Casimir bounds for Ni₅Cu₂ as a 7-site fragment of the triangular lattice

Sites 1, 2, 4, 5, 7 are Ni²⁺ (s = 1); sites 3, 6 are Cu²⁺ (s = 1/2). H = Σ J Sᵢ·Sⱼ over 10 bonds (model values, cm⁻¹):
J = 40 on 1–3, 2–3, 3–4, 3–5, 4–6, 5–6, 6–7
J = 10 on 1–2, 4–5, 5–7
Bound E₀, the lowest of its 972 energies, by splitting H into solvable pieces.

Bounds, including those in the coupled state's steps, are rounded outwards (lower ones down, upper ones up). Gaps, the slack and its shares come from the printed numbers.

If H is a sum of pieces, E₀ is at least the sum of their lowest eigenvalues. S(A) sums the spins on the sites A, so S(A)² = Σ s(s+1) + 2Σ Sᵢ·Sⱼ. Two such spins of sizes a and b, coupled to c (written a ⊗ b → c), have S(A)·S(B) = [c(c+1) − a(a+1) − b(b+1)]/2. Images are under (1 2).

Minimizing each bond, E₀ ≥ −3×10×1×(1 + 1) − 7×40×(1/2)×(1 + 1) = −340. That would need S₅·S(3,4,6,7) = −2×1 − 2×2 = −6, below its minimum −4.

A star is a site with some of its neighbours. A linear program shares the couplings among stars:
  40 S₃·S(1,2,4,5) ≥ −40×(1/2)×(4 + 1) = −100
  40 S₆·S(4,5,7) ≥ −40×(1/2)×(3 + 1) = −80
  10 S₅·S(4,7) ≥ −10×1×(2 + 1) = −30
  10 S₁·S₂ ≥ −10×1×(1 + 1) = −20
So E₀ ≥ −100 − 80 − 30 − 20 = −230. No weights do better: ⟨Sᵢ·Sⱼ⟩ = −2 on 1–2; −0.5 on 1–3, 2–3, 3–5, 4–6, 5–6; −1 on 3–4, 6–7; −1.5 on 4–5, 5–7 obeys all such inequalities at this energy. But it makes S(1,2,3)² = 4.75 + 2×(−2 − 2×0.5) = −1.25, below its minimum 0.75.

Adding triangles:
  30 S₃·S(1,2,4,5) ≥ −30×(1/2)×(4 + 1) = −75
  30 S₆·S(4,5,7) ≥ −30×(1/2)×(3 + 1) = −60
  5 S(1,2,3)² ≥ 5×(1/2)×(3/2) = 3.75
  5 S(3,4,5)² ≥ 5×(1/2)×(3/2) = 3.75
  5 S(5,6,7)² ≥ 5×(1/2)×(3/2) = 3.75
  10 S₄·S₆ ≥ −10×(1/2)×(1 + 1) = −10
Pairs in several pieces get their full J: 30 + 10 = 40 on 1–3, 3–4, 3–5, 4–6, 5–6, 6–7. Subtract the squares' s(s+1) terms, 15×0.75 + 30×2 = 71.25. So E₀ ≥ −75 − 60 + 3.75 + 3.75 + 3.75 − 10 − 71.25 = −205. Bicliques such as S(3,6)·S(4,5) gain nothing.

S(A)², S(B)² and S(A)·S(B) commute, so mixed pieces are solvable too, bonded or not:
  40 S₃·S(1,2,4,5) + (185/72) S(1,2,4,5)² is least at 1/2 ⊗ 3 → 5/2: 40×(−2) + (185/72)×12 = −295/6
  −(20/9) S(5,7)·S(1,2,4) + (5/3) S(5,7)² + (5/18) S(1,2,4)² is least at 2 ⊗ 3 → 5: −(20/9)×6 + (5/3)×6 + (5/18)×12 = 0
  −(5/4) S(1,2)·S(4,5) + (5/8) S(1,2)² + (5/24) S(4,5)² is least at 2 ⊗ 2 → 4: −(5/4)×4 + (5/8)×6 + (5/24)×6 = 0
  −(40/9) S₄·S(1,2,7) + (10/9) S(1,2,7)² is least at 1 ⊗ 2 → 3: −(40/9)×2 + (10/9)×6 = −20/9
  40 S₆·S(4,5,7) + (10/3) S(4,5,7)² is least at 1/2 ⊗ 3 → 5/2: 40×(−2) + (10/3)×12 = −40
  −(5/3) S₅·S(1,2) + (5/12) S(1,2)² is least at 1 ⊗ 2 → 3: −(5/3)×2 + (5/12)×6 = −5/6
Pairs in several pieces get their full J: 185/36 + 20/9 + 5/4 + 5/6 + 5/9 = 10 on 1–2; 185/36 + 5/9 − 5/4 − 40/9 = 0 on 1–4; 185/36 − 5/4 − 5/3 − 20/9 = 0 on 1–5; 20/9 − 20/9 = 0 on 1–7; 20/3 + 185/36 + 5/12 − 20/9 = 10 on 4–5; 20/3 − 20/9 − 40/9 = 0 on 4–7; 20/3 + 10/3 = 10 on 5–7. Subtract the squares' s(s+1) terms, (545/18)×2 = 545/9. So E₀ ≥ −295/6 − 20/9 − 40 − 5/6 − 545/9 = −1375/9.

Any state's mean energy bounds E₀ from above. A collinear state with 3, 6 down frustrates 1–2, 4–5, 5–7 and gives −7×20 + 3×10 = −110. In a coupled state Sᵢ acts as gᵢS(A) (projection theorem), with g = 1 at first. Joining A to B adds the energy K times the product S(A)·S(B), where K = Σ J gᵢgⱼ over the bonds between them:
  Align S(1,2) to 2: g = 1/2, inner bonds 10×1 = 10.
  Align S(4,5,7) to 3: g = 1/3, inner bonds 2×10×1 = 20.
  S(4,5,7) with S₆, 3 ⊗ 1/2 → 5/2: product (8.75 − 12 − 0.75)/2 = −2, K = 3×40×(1/3) = 40, energy −80; g scales by (12 − 2)/8.75 = 8/7 and −1/7.
  S(1,2) with S(4,5,6,7), 2 ⊗ 5/2 → 9/2: product (24.75 − 6 − 8.75)/2 = 5, K = 0, energy 0; g scales by (6 + 5)/24.75 = 4/9 and 5/9.
  S(1,2,4,5,6,7) with S₃, 9/2 ⊗ 1/2 → 4: product (20 − 24.75 − 0.75)/2 = −2.75, K = 2×40×(2/9) + 2×40×(40/189) = 6560/189, energy < −95.44.
So E₀ ≤ 10 + 20 − 80 − 95.44 = −145.44, with S = 4.

method | certified E₀ | relative gap to −149.28
10 bonds | ≥ −340.00 | 128%
+ 33 stars | ≥ −230.00 | 54%
+ 4 triangles | ≥ −205.00 | 37%
+ 2 bicliques | ≥ −205.00 | 37%
6 pieces as above | ≥ −152.78 | 2.3%
SDP, ⟨O†O⟩ ≥ 0 for O linear in the spins (16 moments, <0.1 s) | ≥ −282.93 | 90%
SDP, O quadratic (136 moments, <0.1 s) | ≥ −152.45 | 2.1%
collinear | ≤ −110.00 | 26%
coupled | ≤ −145.44 | 2.6%
diagonalization (blocks ≤ 55, <0.1 s) | −149.29 to −149.28 | 0

Uncertified ⟨Sᵢ·Sⱼ⟩, averaged over images, in the ground state (coupled state in brackets): −1.000 (1.000) on 1–2, −0.332 (−0.611) on 1–3, −0.648 (−0.582) on 3–4, −0.676 (−0.582) on 3–5, 1.000 (1.000) on 4–5, −0.658 (−0.667) on 4–6, −0.657 (−0.667) on 5–6, 0.951 (1.000) on 5–7, −0.667 (−0.667) on 6–7. The last split's slack, −149.28 + 152.78 = 3.5, divides among its pieces by how far their means in that state (from unrounded correlations) exceed their minima:
piece | mean | minimum | share with images
−(20/9) S(5,7)·S(1,2,4) + (5/3) S(5,7)² + (5/18) S(1,2,4)² | 2.94 | 0 | 84%
−(40/9) S₄·S(1,2,7) + (10/9) S(1,2,7)² | −2.05 | −20/9 | 5%
40 S₃·S(1,2,4,5) + (185/72) S(1,2,4,5)² | −49.02 | −295/6 | 4%
−1.25 S(1,2)·S(4,5) + 0.625 S(1,2)² + (5/24) S(4,5)² | 0.093 | 0 | 3%
40 S₆·S(4,5,7) + (10/3) S(4,5,7)² | −39.917 | −40 | 2%
−(5/3) S₅·S(1,2) + (5/12) S(1,2)² | −0.771 | −5/6 | 2%

Diagonalization finds S = 3 for the ground state, not the coupled state's 4. It puts other total spins, led by 4, above −149.07, so at least 0.21 cm⁻¹ higher.